A ground-state bootstrap for a spin-½ chain with XXZ, ZXX and XX terms

Each site n ∈ ℤ has a spin ½, with Pauli matrices Xₙ, Yₙ, Zₙ, and

H = Σₙ [XₙXₙ₊₁Zₙ₊₂ + ZₙXₙ₊₁Xₙ₊₂ + 0.25 XₙXₙ₊₁].

Without a trial state, bound ⟨XₙXₙ₊₁⟩ and the energy per site, e, in every translation-invariant ground state.

Bounds are rounded outwards (lower ones down, upper ones up). Widths and percentages come from the printed bounds.

A ground state is stationary and no local operator A can lower its energy, so ⟨[H, A]⟩ = 0 and ⟨A†[H, A]⟩ ≥ 0. Here

[H, Xₙ] = 2i(Xₙ₋₂Xₙ₋₁Yₙ + YₙXₙ₊₁Xₙ₊₂),
[H, Yₙ] = 2i(0.25Xₙ₋₁Zₙ + 0.25ZₙXₙ₊₁ − Xₙ₋₂Xₙ₋₁Xₙ + Zₙ₋₂Xₙ₋₁Zₙ + Xₙ₋₁ZₙZₙ₊₁ + Zₙ₋₁ZₙXₙ₊₁ − XₙXₙ₊₁Xₙ₊₂ + ZₙXₙ₊₁Zₙ₊₂),
[H, Zₙ] = 2i(−0.25Xₙ₋₁Yₙ − 0.25YₙXₙ₊₁ − Zₙ₋₂Xₙ₋₁Yₙ − Xₙ₋₁YₙZₙ₊₁ − Zₙ₋₁YₙXₙ₊₁ − YₙXₙ₊₁Zₙ₊₂).

A semidefinite program over locally translation-invariant density matrices on four spins gives only ⟨XₙXₙ₊₁⟩ ≥ −1. Each line adds one equation, or the real part of one inequality, rescaled and with its strings translated to the origin. It was picked for its gain and brevity, from up to 12 violated ones tried at that step. Its value at the previous optimum and the program's new bound follow. Any last steps that gained almost nothing are left out.
- A = X₁Y₂: ⟨Z₁ + 4Z₁Z₂ − 4X₁X₃ + 4Z₁Z₃ + X₁Z₂X₃ − 4X₁X₂X₃X₄ + 4X₁X₂Y₃Y₄ + 4X₁Z₂X₃Z₄⟩ = 0 (was −8.00), and now ⟨XₙXₙ₊₁⟩ ≥ −0.749.
- A = X₁X₂ + Y₁Y₂ − Z₁Z₂: ⟨X₁X₂ + X₁X₃ + 6X₁X₂Z₃ + 4X₁Z₂X₃ + 6Z₁X₂X₃ − 2X₁X₂Z₄ + 2Z₁X₂X₄ + 2X₁X₃Z₄ − 2Z₁X₃X₄⟩ ≤ 0 (was 1.12), and now ⟨XₙXₙ₊₁⟩ ≥ −0.731.

Starting afresh from ⟨XₙXₙ₊₁⟩ ≤ 1:
- A = 2X₁ − iY₁: ⟨17X₁X₂ + 14X₁X₂Z₃ + 14Z₁X₂X₃⟩ ≤ 0 (was 17.00), and now ⟨XₙXₙ₊₁⟩ ≤ 0.759.
- A = Y₁X₂: ⟨Z₁ + 4Z₁Z₂ − 4X₁X₃ + 4Z₁Z₃ + X₁Z₂X₃ − 4X₁X₂X₃X₄ + 4Y₁Y₂X₃X₄ + 4Z₁X₂Z₃X₄⟩ = 0 (was −5.30), and now ⟨XₙXₙ₊₁⟩ ≤ 0.659.
- A = 2X₂ − 2iY₂ − Z₁X₂: ⟨37X₁X₂ + 2Y₁Y₂ + 34X₁X₂Z₃ + 8Y₁Y₂Z₃ + 38Z₁X₂X₃ + 8Z₁Y₂Y₃ − 8Z₁X₃X₄ − 8Z₁Z₂X₃X₄⟩ ≤ 0 (was 5.18), and now ⟨XₙXₙ₊₁⟩ ≤ 0.636.

Starting afresh from e ≤ 1.437:
- A = 2Y₂ + iZ₁X₂: ⟨5X₁X₂ − 2Y₁Y₂ + 26X₁X₂Z₃ − 8Y₁Y₂Z₃ + 30Z₁X₂X₃ − 8Z₁Y₂Y₃ + 8Z₁X₃X₄⟩ ≤ 0 (was 56.57), and now e ≤ 0.529.
- A = Y₂ − iZ₁X₂: ⟨2X₁X₂ + Y₁Y₂ + 8X₁X₂Z₃ + 4Y₁Y₂Z₃ + 12Z₁X₂X₃ + 4Z₁Y₂Y₃ − 4Z₁X₃X₄⟩ ≤ 0 (was 11.37), and now e ≤ 0.165.
- A = X₁Z₂: ⟨X₁X₂ + 6X₁X₂Z₃ + 2Z₁X₂X₃⟩ ≤ 0 (was 3.11), and now e ≤ 0.047.

The state may be averaged over complex conjugation and over the Pauli strings that commute with H, which settles many equations. With the remaining ones that fit the window (for single strings A within it), and the inequalities of all A on k adjacent spins, the bounds are as follows. Widths are those of e, relative to the estimate |e| ≈ 1.10477 from the trial state below.

spins | k | equations | ⟨XₙXₙ₊₁⟩ | e | width / |e| | time
3 | 1 | 0 | −0.842 to 0.809 | −2.009 to 0.001 | 182% | 0.04 s
4 | 2 | 2 | −0.693 to 0.606 | −1.437 to 0.001 | 130% | 0.07 s
5 | 3 | 10 | −0.645 to 0.545 | −1.191 to −0.459 | 66% | 0.4 s
6 | 3 | 46 | −0.593 to 0.492 | −1.187 to −0.460 | 66% | 6 s

A matrix-product state of bond dimension 32 has ⟨XₙXₙ₊₁⟩ = −0.5218 and proves e ≤ −1.10477. On six spins:

conditions | ⟨XₙXₙ₊₁⟩
equations only | −0.595 to 0.595
equations, k = 1 | −0.595 to 0.525
equations, k = 2 | −0.595 to 0.520
equations, k = 3 | −0.593 to 0.492
e ≤ −1.10477 only | −0.646 to 0.152
equations, k = 3, e ≤ −1.10477 | −0.552 to 0.016

The interval from commutators, of width 1.085, is 1.4 times wider than the one from the trial energy, of width 0.798. On six spins positivity alone gives e ≥ −1.187, and commutators add nothing to these digits. Without a trial state, the best bounds are −0.593 ≤ ⟨XₙXₙ₊₁⟩ ≤ 0.492 and −1.187 ≤ e ≤ −0.460. They come from the first table's row for six spins. The programs' certificates are not printed.